# What squares of pair operators can't prove: 6 electrons in 6 orbitals of diazomethane with its C–H4 and C–H5 bonds stretched to 1.40 Å

Diazomethane (CH₂N₂, SMILES C=[N+]=[N-], with its heavy atoms numbered from the left), with its C–H4 and C–H5 bonds stretched from 1.07 to 1.40 Å. Bond lengths in Å: C–N2 1.25; N2–N3 1.13. We keep 6 electrons in 6 localized RHF/cc-pVDZ orbitals, and freeze the other 16. Filled in the mean field: 1 = σ(C–H4), 2 = π(C–N2), 3 = σ(C–H5). Empty: 4 = σ*(C–H4), 5 = σ*(C–H5), 6 = π*(C–N2–N3). Only the repulsion integrals that round to at least 20 millihartree in size are kept, and the mean field of the others is included in h.

H = Σ h_pq E_pq + ½ Σ (pq|rs) (E_pq E_rs − δ_qr E_ps), where E_pq = a†_p↑ a_q↑ + a†_p↓ a_q↓. It is defined by these rounded integrals, in units of 10 millihartree, with h_pq = h_qp and (pq|rs) = (qp|rs) = (rs|pq). Any others are zero.
h11 = −262, h22 = −244, h33 = −262, h44 = −207, h55 = −207, h66 = −178, h13 = −14, h14 = −37, h15 = −3, h26 = −29, h34 = −3, h35 = −37, h45 = −3
(11|11) = 60, (11|22) = 38, (11|33) = 34, (11|44) = 57, (11|55) = 35, (11|66) = 32, (22|22) = 50, (22|33) = 38, (22|44) = 38, (22|55) = 38, (22|66) = 46, (33|33) = 60, (33|44) = 35, (33|55) = 57, (33|66) = 32, (44|44) = 59, (44|55) = 36, (44|66) = 32, (55|55) = 59, (55|66) = 32, (66|66) = 50
(12|12) = 2, (14|14) = 16, (15|15) = 2, (16|16) = 2, (23|23) = 2, (26|26) = 12, (34|34) = 2, (35|35) = 16, (36|36) = 2, (45|45) = 2
(11|13) = 2, (11|14) = 2, (11|15) = −2, (11|26) = 8, (11|34) = 3, (11|35) = 9, (22|14) = 9, (22|35) = 9, (22|45) = −3, (33|13) = 2, (33|14) = 9, (33|15) = 3, (33|26) = 8, (33|34) = −2, (33|35) = 2, (44|13) = 2, (44|15) = −2, (44|26) = 8, (44|34) = 3, (44|35) = 9, (55|13) = 2, (55|14) = 9, (55|15) = 3, (55|26) = 8, (55|34) = −2, (66|14) = 8, (66|26) = −6, (66|35) = 8, (66|45) = −2
(12|16) = 2, (12|24) = 2, (13|14) = 2, (13|26) = 2, (13|35) = 2, (14|26) = 3, (14|35) = 4, (14|45) = −2, (23|25) = 2, (23|36) = 2, (26|35) = 3, (35|45) = −2

Proved bounds are rounded outwards, and gaps and percentages come from the printed numbers. Means, estimates and other approximate numbers below are rounded one at a time, so a list of them can miss its exact total in the last digit, and one that shows as zero may just be small.

A lower bound L on the lowest energy E of 6 electrons is proved by writing H − L as a sum of squares |A|² = A†A, plus terms that vanish for 6 electrons. Suppose that each A is a linear combination of annihilators and products of two annihilators, or is the adjoint of one. These are the D and Q conditions on the two-electron density matrix. How high can L be? It can't exceed the mean of H under any linear rule for taking means that gives 1 the mean 1, those vanishing terms the mean 0, and each such square a nonnegative mean, even if no state has those means. The aim is to build such a rule by hand, with as low an energy as possible, and then to find a square of another type that rules it out.

## How pairs couple

The mean-field determinant Φ = |222000⟩ has the energy −2·262 − 2·244 − 2·262 + 60 + 50 + 60 + 4·38 + 4·34 + 4·38 − 2·2 − 2·2 = −934. Let P_pp = a_p↓ a_p↑ and P_pq = a_q↓ a_p↑ + a_p↓ a_q↑ remove singlet pairs, and let R_pq = (√2 a_q↑ a_p↑, a_q↓ a_p↑ + a_q↑ a_p↓, √2 a_q↓ a_p↓) remove a triplet pair. Write P12 for P_pq with p = 1 and q = 2, and so on. Each of these operators with p ≠ q is √2 times a normalized one.

H moves a normalized pair from the filled orbitals i, j to the empty orbitals a, b with the amplitude (ia|jb) + (ib|ja) for a singlet and (ia|jb) − (ib|ja) for a triplet, except that each doubly occupied orbital brings a factor 1/√2. Where that factor occurs once, we use 0.7, which keeps the numbers rational and just shrinks that excitation by 1%.

| singlet from | to 44 | to 45 | to 46 | to 55 | to 56 | to 66 |
| --- | --- | --- | --- | --- | --- | --- |
| 11 | 16 | 0 | 0 | 2 | 0 | 2 |
| 12 | 0 | 0 | 3 | 0 | 0 | 0 |
| 13 | 0 | 4 | 0 | 0 | 0 | 0 |
| 22 | 0 | 0 | 0 | 0 | 0 | 12 |
| 23 | 0 | 0 | 0 | 0 | 3 | 0 |
| 33 | 2 | 0 | 0 | 16 | 0 | 2 |

| triplet from | to 45 | to 46 | to 56 |
| --- | --- | --- | --- |
| 12 | 0 | 3 | 0 |
| 13 | 4 | 0 | 0 |
| 23 | 0 | 0 | −3 |

## A density matrix that no state has

In a real state, each excitation with the amplitude t has to be paid for with a probability t² of being excited. But pair operators can't tell whether several excitations share the same probability. Choose some filled orbitals and as many empty ones, and let Ω be Φ with all the electrons of the first moved into the second. Match the pairs in the first set one-to-one with those in the second, singlets with singlets and triplets with triplets, and let χ be the sum of those pair excitations of Φ, each with the sign that lowers the energy. Then take means with
ρ = (|Φ⟩⟨Φ| + t |χ⟩⟨Φ| + t |Φ⟩⟨χ| + t² |Ω⟩⟨Ω|)/(1 + t²).
With two or more orbitals in each set, this isn't a positive operator. But if A removes two electrons, with the vectors of coefficients x on the chosen filled pairs and y on the chosen empty ones, then |AΦ| ≥ |x|, |AΩ| ≥ |y| and |⟨Aχ|AΦ⟩| ≤ |x||y|. So the mean of |A|² is at least (|x| − t|y|)²/(1 + t²) ≥ 0. The same holds if A adds two, with x and y exchanged, and operators that add or remove one electron don't see χ at all. With v = −⟨χ|H|Φ⟩, which is the sum of the sizes of the matched amplitudes with each triplet counted three times, and Δ for the energy of Ω above Φ, the mean of H lies (2tv − t²Δ)/(1 + t²) below that in Φ. The best t makes this √(Δ²/4 + v²) − Δ/2. Of the choices that empty just one orbital, the table has only the main ones.

| emptied | filled | v for the best matching | Δ | lowering |
| --- | --- | --- | --- | --- |
| 1 | 4 | 16 | 113 | 2.22 |
| 2 | 6 | 12 | 84 | 1.68 |
| 3 | 5 | 16 | 113 | 2.22 |
| 12 | 45 | 16 | 232 | 1.10 |
| 12 | 46 | 16 + 3 + 12 + 3·3 = 40 | 197 | 7.81 |
| 12 | 56 | 2 + 12 = 14 | 257 | 0.76 |
| 13 | 45 | 16 + 4 + 16 + 3·4 = 48 | 230 | 9.62 |
| 13 | 46 | 16 + 2 = 18 | 275 | 1.17 |
| 13 | 56 | 2 + 16 = 18 | 275 | 1.17 |
| 23 | 45 | 16 | 232 | 1.10 |
| 23 | 46 | 12 + 2 = 14 | 257 | 0.76 |
| 23 | 56 | 12 + 3 + 16 + 3·3 = 40 | 197 | 7.81 |
| 123 | 456 | 16 + 3 + 4 + 12 + 3 + 16 + 3·3 + 3·4 + 3·3 = 84 | 314 | 21.06 |

The best choice has Ω = |000222⟩ and
χ = (−P44†P11 − 0.5 P46†P12 − 0.5 P45†P13 − P66†P22 − 0.5 P56†P23 − P55†P33 − 0.5 R46†·R12 − 0.5 R45†·R13 + 0.5 R56†·R23) Φ.
The best t is the unrounded lowering divided by v, so take t = 0.25. The mean of H is then −934 − 22.375/1.0625 ≤ −955.05, and no proof from these squares can give a higher L.

For comparison, diagonalizing gives E ≈ −940.84, and solving the semidefinite program shows that the best such proof gives L ≈ −955.90 (both computed, not proved). So the true correlation energy is about 6.84, these squares allow 21.90, and ρ accounts for 94% of the difference.

## Looking for a square that it makes negative

The flaw in ρ is that one rare event, Ω, supports many excitations at once. An operator that undoes one electron's excitation can see that, because it meets every pair excitation that this electron is part of. So try squares of A + Σ c B, where A is E_ia, or the spin vector S_ia = ½ a_i† σ a_a with σ the Pauli matrices, and each B is an excitation E_bj or S_bj. Here i and j are among the orbitals that Ω empties, and a and b among those that it fills. Leaving out the factor 1/(1 + t²), the mean of |E_ia|² is 2t², from Ω, that of |E_bj|² is 2, from Φ, and that of E_ia†E_bj is t m, where m = ⟨χ|E_ai E_bj|Φ⟩. Different B have no cross terms. The best coefficients are therefore c = −t m/2, and leave (2 − Σ m²/2) t². For spin vectors, with m = ⟨χ|S_ai·S_bj|Φ⟩, each 2 becomes 1.5.

| A | m | lowest mean, divided by t² |
| --- | --- | --- |
| E14 | −2 with E41, −4 with E62, −4 with E53 | −16.00 |
| E26 | −4 with E41, −2 with E62, −4 with E53 | −16.00 |
| E35 | −4 with E41, −4 with E62, −2 with E53 | −16.00 |

The lowest mean is exactly zero for the other choices of A, which are E15, E16, E24, E25, E34, E36, S14, S15, S16, S24, S25, S26, S34, S35 and S36.

So ρ fails the G condition. Take the square |E14 + 0.25 E41 + 0.5 E62 + 0.5 E53|². Its values in Φ, between Φ and χ, and in Ω are 1.125, −4.5 and 2, so its mean is
(1.125 − 9 t + 2 t²)/(1 + t²) ≈ −0.94.
A square can't have a negative mean in any state, so no state, pure or mixed, has the one- and two-electron density matrices of ρ.

## What such squares add to the proof

A square can raise L only if it is negative under every rule that reaches L, and it stays useful in a tight proof only if it is nearly zero in the true ground state. These can pull apart, so beside each of the most negative ones, up to five in all, try the same operators with the coefficients that make it smallest in the ground state. The last column is the rise in the best L when that one square is allowed too (computed, not proved).

| operator to square | mean with ρ | mean in the ground state | rise in L |
| --- | --- | --- | --- |
| E14 + 0.25 E41 + 0.5 E62 + 0.5 E53 | −0.941 | 0.893 | 2.45 |
| E14 + 0.14 E41 + 0.03 E62 + 0.04 E53 | −0.104 | 0.001 | 1.73 |
| E26 + 0.5 E41 + 0.25 E62 + 0.5 E53 | −0.941 | 0.898 | 1.75 |
| E26 + 0.03 E41 + 0.13 E62 + 0.03 E53 | −0.082 | 0.001 | 1.29 |
| E35 + 0.5 E41 + 0.5 E62 + 0.25 E53 | −0.941 | 0.893 | 2.45 |
| E35 + 0.04 E41 + 0.03 E62 + 0.14 E53 | −0.104 | 0.001 | 1.73 |

## Result

It is proved that squares of pair operators alone can't give a bound above −955.05 for this Hamiltonian, which is about 142 millihartree below the computed E. With all the squares in the last table they would give about −949.91, and with every square of a one-electron operator (the full G condition) about −941.21.

# The same method for 6 electrons in 6 orbitals of diazomethane with its C–H4 and C–H5 bonds stretched to 2.00 Å

Diazomethane (CH₂N₂, SMILES C=[N+]=[N-], with its heavy atoms numbered from the left), with its C–H4 and C–H5 bonds stretched from 1.07 to 2.00 Å. Bond lengths in Å: C–N2 1.25; N2–N3 1.13. We keep 6 electrons in 6 localized RHF/cc-pVDZ orbitals, and freeze the other 16. Filled in the mean field: 1 = σ(H4–C–H5), 2 = π(C–N2), 3 = σ′(H4–C–H5). Empty: 4 = σ*(C–H4), 5 = σ*(C–H5), 6 = π*(C–N2–N3). Only the repulsion integrals that round to at least 20 millihartree in size are kept, and the mean field of the others is included in h.

H = Σ h_pq E_pq + ½ Σ (pq|rs) (E_pq E_rs − δ_qr E_ps), where E_pq = a†_p↑ a_q↑ + a†_p↓ a_q↓. It is defined by these rounded integrals, in units of 10 millihartree, with h_pq = h_qp and (pq|rs) = (qp|rs) = (rs|pq). Any others are zero.
h11 = −242, h22 = −231, h33 = −191, h44 = −192, h55 = −192, h66 = −170, h14 = −26, h15 = −26, h26 = −24, h34 = −26, h35 = 26, h45 = 9
(11|11) = 49, (11|22) = 38, (11|33) = 35, (11|44) = 41, (11|55) = 41, (11|66) = 33, (22|22) = 51, (22|33) = 29, (22|44) = 34, (22|55) = 34, (22|66) = 47, (33|33) = 34, (33|44) = 36, (33|55) = 36, (33|66) = 26, (44|44) = 50, (44|55) = 30, (44|66) = 30, (55|55) = 50, (55|66) = 30, (66|66) = 50
(12|12) = 3, (13|13) = 8, (14|14) = 8, (15|15) = 8, (16|16) = 3, (26|26) = 13, (34|34) = 10, (35|35) = 10, (45|45) = 3
(11|14) = 8, (11|15) = 8, (11|26) = 9, (11|34) = 6, (11|35) = −6, (11|45) = −3, (22|14) = 7, (22|15) = 7, (22|34) = 7, (22|35) = −7, (22|45) = −6, (33|26) = 4, (44|13) = 8, (44|14) = 3, (44|15) = 3, (44|26) = 6, (44|34) = −4, (44|35) = −9, (44|45) = −2, (55|13) = −8, (55|14) = 3, (55|15) = 3, (55|26) = 6, (55|34) = 9, (55|35) = 4, (55|45) = −2, (66|14) = 6, (66|15) = 6, (66|26) = −6, (66|34) = 6, (66|35) = −6, (66|45) = −5
(12|16) = 3, (13|34) = −5, (13|35) = −5, (14|15) = 2, (14|26) = 3, (14|34) = 6, (14|35) = −2, (14|45) = −2, (15|26) = 3, (15|34) = 2, (15|35) = −6, (15|45) = −2, (26|34) = 2, (26|35) = −2, (34|45) = −4, (35|45) = 4

A lower bound L on the lowest energy E of 6 electrons is proved by writing H − L as a sum of squares |A|² = A†A, plus terms that vanish for 6 electrons. Suppose that each A is a linear combination of annihilators and products of two annihilators, or is the adjoint of one.

## How pairs couple

The mean-field determinant Φ = |222000⟩ has the energy −2·242 − 2·231 − 2·191 + 49 + 51 + 34 + 4·38 + 4·35 + 4·29 − 2·3 − 2·8 = −808.

| singlet from | to 44 | to 45 | to 46 | to 55 | to 56 | to 66 |
| --- | --- | --- | --- | --- | --- | --- |
| 11 | 8 | 2.8 | 0 | 8 | 0 | 3 |
| 12 | 0 | 0 | 3 | 0 | 3 | 0 |
| 13 | 8.4 | 0 | 0 | −8.4 | 0 | 0 |
| 22 | 0 | 0 | 0 | 0 | 0 | 13 |
| 23 | 0 | 0 | 2 | 0 | −2 | 0 |
| 33 | 10 | 0 | 0 | 10 | 0 | 0 |

| triplet from | to 45 | to 46 | to 56 |
| --- | --- | --- | --- |
| 12 | 0 | 3 | 3 |
| 13 | −4 | 0 | 0 |
| 23 | 0 | −2 | 2 |

## A density matrix that no state has

Of the choices that empty just one orbital, the table has only the main ones.

| emptied | filled | v for the best matching | Δ | lowering |
| --- | --- | --- | --- | --- |
| 1 | 4 | 8 | 91 | 0.70 |
| 1 | 5 | 8 | 91 | 0.70 |
| 2 | 6 | 13 | 89 | 1.86 |
| 3 | 4 | 10 | 58 | 1.68 |
| 3 | 5 | 10 | 58 | 1.68 |
| 12 | 45 | 8 | 154 | 0.41 |
| 12 | 46 | 8 + 3 + 13 + 3·3 = 33 | 184 | 5.74 |
| 12 | 56 | 8 + 3 + 13 + 3·3 = 33 | 184 | 5.74 |
| 13 | 45 | 2.8 + 8.4 + 10 + 3·4 = 33.2 | 115 | 8.90 |
| 13 | 46 | 3 + 10 = 13 | 191 | 0.88 |
| 13 | 56 | 3 + 10 = 13 | 191 | 0.88 |
| 23 | 45 | 10 | 115 | 0.86 |
| 23 | 46 | 13 + 2 + 10 + 3·2 = 31 | 143 | 6.43 |
| 23 | 56 | 13 + 2 + 10 + 3·2 = 31 | 143 | 6.43 |
| 123 | 456 | 2.8 + 3 + 8.4 + 13 + 2 + 10 + 3·3 + 3·4 + 3·2 = 66.2 | 204 | 19.60 |

The best choice has Ω = |000222⟩ and
χ = (−0.7 P45†P11 − 0.5 P46†P12 + 0.7 P55†P13 − P66†P22 + 0.5 P56†P23 − P44†P33 − 0.5 R46†·R12 + 0.5 R45†·R13 − 0.5 R56†·R23) Φ.
The best t is the unrounded lowering divided by v, so take t = 0.3. The mean of H is then −808 − 21.36/1.09 ≤ −827.59, and no proof from these squares can give a higher L.

For comparison, diagonalizing gives E ≈ −819.85, and solving the semidefinite program shows that the best such proof gives L ≈ −854.38 (both computed, not proved). So the true correlation energy is about 11.85, these squares allow 46.38, and ρ accounts for 22% of the difference.

## Looking for a square that it makes negative

| A | m | lowest mean, divided by t² |
| --- | --- | --- |
| E14 | −1.4 with E51, −4 with E62, 3 with E53 | −11.48 |
| E15 | −1.4 with E41, −3 with E43, 1.4 with E53 | −4.46 |
| E26 | −4 with E41, −2 with E62, 4 with E53 | −16.00 |
| E34 | −3 with E51, −2 with E43 | −4.50 |
| E35 | 3 with E41, 1.4 with E51, 4 with E62 | −11.48 |
| S14 | 1.05 with S51, 0.75 with S53 | 0.39 |
| S15 | 1.05 with S41, −0.75 with S43, −1.05 with S53 | −0.35 |
| S34 | −0.75 with S51, 1.5 with S43 | −0.38 |
| S35 | 0.75 with S41, −1.05 with S51 | 0.39 |

The lowest mean is exactly zero for the other choices of A, which are E16, E24, E25, E36, S16, S24, S25, S26 and S36.

So ρ fails the G condition. Take the square |E26 + 0.6 E41 + 0.3 E62 − 0.6 E53|². Its values in Φ, between Φ and χ, and in Ω are 1.62, −5.4 and 2, so its mean is
(1.62 − 10.8 t + 2 t²)/(1 + t²) ≈ −1.3.
A square can't have a negative mean in any state, so no state, pure or mixed, has the one- and two-electron density matrices of ρ.

## What such squares add to the proof

The last column is the rise in the best L when that one square is allowed too (computed, not proved).

| operator to square | mean with ρ | mean in the ground state | rise in L |
| --- | --- | --- | --- |
| E14 + 0.21 E51 + 0.6 E62 − 0.45 E53 | −0.948 | 1.027 | 0.00 |
| E14 + 0.01 E51 + 0.04 E62 − 0.07 E53 | −0.034 | 0.055 | 0.00 |
| E15 + 0.21 E41 + 0.45 E43 − 0.21 E53 | −0.368 | 0.381 | 0.00 |
| E15 + 0.01 E41 + 0.06 E43 − 0.13 E53 | −0.004 | 0.030 | 0.00 |
| E26 + 0.6 E41 + 0.3 E62 − 0.6 E53 | −1.321 | 1.214 | 0.00 |
| E26 + 0.04 E41 + 0.14 E62 − 0.02 E53 | −0.081 | 0.005 | 0.00 |
| E34 + 0.45 E51 + 0.3 E43 | −0.372 | 0.340 | 0.00 |
| E34 + 0.06 E51 + 0.21 E43 | −0.078 | 0.056 | 0.00 |
| E35 − 0.45 E41 − 0.21 E51 − 0.6 E62 | −0.948 | 1.057 | 0.00 |
| E35 − 0.07 E41 − 0.12 E51 − 0.02 E62 | −0.051 | 0.102 | 0.00 |

To these digits, none of these squares raises L by itself.

## Result

It is proved that squares of pair operators alone can't give a bound above −827.59 for this Hamiltonian, which is about 77 millihartree below the computed E. With all the squares in the last table they would give about −854.38, and with every square of a one-electron operator (the full G condition) about −820.72.

# The same method for 6 electrons in 6 orbitals of diazomethane with its C–H4 and C–H5 bonds stretched to 2.40 Å

Diazomethane (CH₂N₂, SMILES C=[N+]=[N-], with its heavy atoms numbered from the left), with its C–H4 and C–H5 bonds stretched from 1.07 to 2.40 Å. It lies in the yz plane. Bond lengths in Å: C–N2 1.25; N2–N3 1.13. We keep 6 electrons in 6 localized RHF/cc-pVDZ orbitals, and freeze the other 16. Filled in the mean field: 1 = sp(C), 2 = πx(C–N2), 3 = σ(H4–C–H5). Empty: 4 = σ*(H4–C–H5), 5 = py(C), 6 = πx*(C–N2–N3).

H = Σ h_pq E_pq + ½ Σ (pq|rs) (E_pq E_rs − δ_qr E_ps), where E_pq = a†_p↑ a_q↑ + a†_p↓ a_q↓. It is defined by these rounded integrals, in units of 10 millihartree, with h_pq = h_qp and (pq|rs) = (qp|rs) = (rs|pq). Any others are zero.
h11 = −236, h22 = −224, h33 = −162, h44 = −158, h55 = −203, h66 = −167, h14 = 31, h26 = −20, h35 = 31
(11|11) = 52, (11|22) = 39, (11|33) = 29, (11|44) = 31, (11|55) = 46, (11|66) = 35, (22|22) = 52, (22|33) = 23, (22|44) = 23, (22|55) = 42, (22|66) = 48, (33|33) = 31, (33|44) = 33, (33|55) = 29, (33|66) = 22, (44|44) = 37, (44|55) = 30, (44|66) = 21, (55|55) = 50, (55|66) = 38, (66|66) = 50
(12|12) = 4, (13|13) = 5, (14|14) = 7, (15|15) = 7, (16|16) = 4, (24|24) = 1, (25|25) = 1, (26|26) = 13, (34|34) = 16, (35|35) = 7, (45|45) = 7, (46|46) = 1, (56|56) = 1
(11|14) = −12, (11|26) = 10, (11|35) = −9, (22|14) = −9, (22|26) = −2, (22|35) = −9, (33|14) = 2, (33|26) = 3, (33|35) = 2, (44|14) = 2, (44|26) = 4, (44|35) = 4, (55|14) = −9, (55|26) = 7, (55|35) = −9, (66|14) = −8, (66|26) = −6, (66|35) = −8
(12|16) = 4, (12|24) = −1, (12|46) = −2, (13|15) = −3, (13|34) = 7, (13|45) = 5, (14|26) = −3, (14|35) = 6, (15|34) = 2, (15|45) = −2, (16|24) = −1, (16|46) = −2, (23|25) = −1, (24|46) = 1, (25|56) = 1, (26|35) = −2, (34|45) = 9

A lower bound L on the lowest energy E of 6 electrons is proved by writing H − L as a sum of squares |A|² = A†A, plus terms that vanish for 6 electrons. Suppose that each A is a linear combination of annihilators and products of two annihilators, or is the adjoint of one.

## How pairs couple

The mean-field determinant Φ = |222000⟩ has the energy −2·236 − 2·224 − 2·162 + 52 + 52 + 31 + 4·39 + 4·29 + 4·23 − 2·4 − 2·5 = −763.

| singlet from | to 44 | to 45 | to 46 | to 55 | to 56 | to 66 |
| --- | --- | --- | --- | --- | --- | --- |
| 11 | 7 | 0 | 0 | 7 | 0 | 4 |
| 12 | 0 | 0 | −4 | 0 | 0 | 0 |
| 13 | 0 | 8 | 0 | 0 | 0 | 0 |
| 22 | 1 | 0 | 0 | 1 | 0 | 13 |
| 23 | 0 | 0 | 0 | 0 | −2 | 0 |
| 33 | 16 | 0 | 0 | 7 | 0 | 0 |

| triplet from | to 45 | to 46 | to 56 |
| --- | --- | --- | --- |
| 12 | 0 | −2 | 0 |
| 13 | 4 | 0 | 0 |
| 23 | 0 | 0 | 2 |

## A density matrix that no state has

Of the choices that empty just one orbital, the table has only the main ones.

| emptied | filled | v for the best matching | Δ | lowering |
| --- | --- | --- | --- | --- |
| 3 | 4 | 16 | 16 | 9.89 |
| 12 | 45 | 7 + 1 = 8 | 143 | 0.45 |
| 12 | 46 | 7 + 4 + 13 + 3·2 = 30 | 177 | 4.95 |
| 12 | 56 | 7 + 13 = 20 | 170 | 2.32 |
| 13 | 45 | 7 + 8 + 16 + 3·4 = 43 | 94 | 16.70 |
| 13 | 46 | 4 + 16 = 20 | 142 | 2.76 |
| 13 | 56 | 4 + 7 = 11 | 209 | 0.58 |
| 23 | 45 | 1 + 16 = 17 | 94 | 2.98 |
| 23 | 46 | 13 + 16 = 29 | 104 | 7.54 |
| 23 | 56 | 13 + 2 + 7 + 3·2 = 28 | 155 | 4.90 |
| 123 | 456 | 7 + 4 + 8 + 13 + 2 + 16 + 3·2 + 3·4 + 3·2 = 74 | 182 | 26.29 |

The best choice has Ω = |000222⟩ and
χ = (−P55†P11 + 0.5 P46†P12 − 0.5 P45†P13 − P66†P22 + 0.5 P56†P23 − P44†P33 + 0.5 R46†·R12 − 0.5 R45†·R13 − 0.5 R56†·R23) Φ.
The best t is the unrounded lowering divided by v, so take t = 0.36. The mean of H is then −763 − 29.6928/1.1296 ≤ −789.28, and no proof from these squares can give a higher L.

For comparison, diagonalizing gives E ≈ −779.60, and solving the semidefinite program shows that the best such proof gives L ≈ −808.89 (both computed, not proved). So the true correlation energy is about 16.60, these squares allow 45.89, and ρ accounts for 33% of the difference.

## Looking for a square that it makes negative

| A | m | lowest mean, divided by t² |
| --- | --- | --- |
| E14 | 4 with E62, −4 with E53 | −14.00 |
| E15 | −2 with E51, 2 with E43 | −2.00 |
| E26 | 4 with E41, −2 with E62, 4 with E53 | −16.00 |
| E34 | 2 with E51, −2 with E43 | −2.00 |
| E35 | −4 with E41, 4 with E62 | −14.00 |
| S14 | none | 1.50 |
| S15 | 1.5 with S51, 1.5 with S43 | −1.50 |
| S34 | 1.5 with S51, 1.5 with S43 | −1.50 |
| S35 | none | 1.50 |

The lowest mean is exactly zero for the other choices of A, which are E16, E24, E25, E36, S16, S24, S25, S26 and S36.

So ρ fails the G condition. Take the square |E26 − 0.72 E41 + 0.36 E62 − 0.72 E53|². Its values in Φ, between Φ and χ, and in Ω are 2.3328, −6.48 and 2, so its mean is
(2.3328 − 12.96 t + 2 t²)/(1 + t²) ≈ −1.8.
A square can't have a negative mean in any state, so no state, pure or mixed, has the one- and two-electron density matrices of ρ.

## What such squares add to the proof

The last column is the rise in the best L when that one square is allowed too (computed, not proved).

| operator to square | mean with ρ | mean in the ground state | rise in L |
| --- | --- | --- | --- |
| E14 − 0.72 E62 + 0.72 E53 | −1.606 | 1.262 | 0.17 |
| E14 − 0.02 E62 + 0.26 E53 | −0.364 | 0.004 | 0.02 |
| E15 + 0.36 E51 − 0.36 E43 | −0.229 | 0.274 | 0.00 |
| E15 + 0.12 E51 | 0.102 | 0.001 | 0.00 |
| E26 − 0.72 E41 + 0.36 E62 − 0.72 E53 | −1.836 | 1.474 | 0.22 |
| E26 − 0.04 E41 + 0.14 E62 − 0.02 E53 | −0.064 | 0.001 | 0.00 |
| E34 − 0.36 E51 + 0.36 E43 | −0.229 | 0.344 | 0.00 |
| E34 + 0.64 E43 | 0.139 | 0.003 | 0.00 |
| E35 + 0.72 E41 − 0.72 E62 | −1.606 | 1.293 | 0.05 |
| E35 + 0.26 E41 − 0.01 E62 | −0.339 | 0.006 | 0.09 |

## Result

It is proved that squares of pair operators alone can't give a bound above −789.28 for this Hamiltonian, which is about 97 millihartree below the computed E. With all the squares in the last table they would give about −808.67, and with every square of a one-electron operator (the full G condition) about −780.80.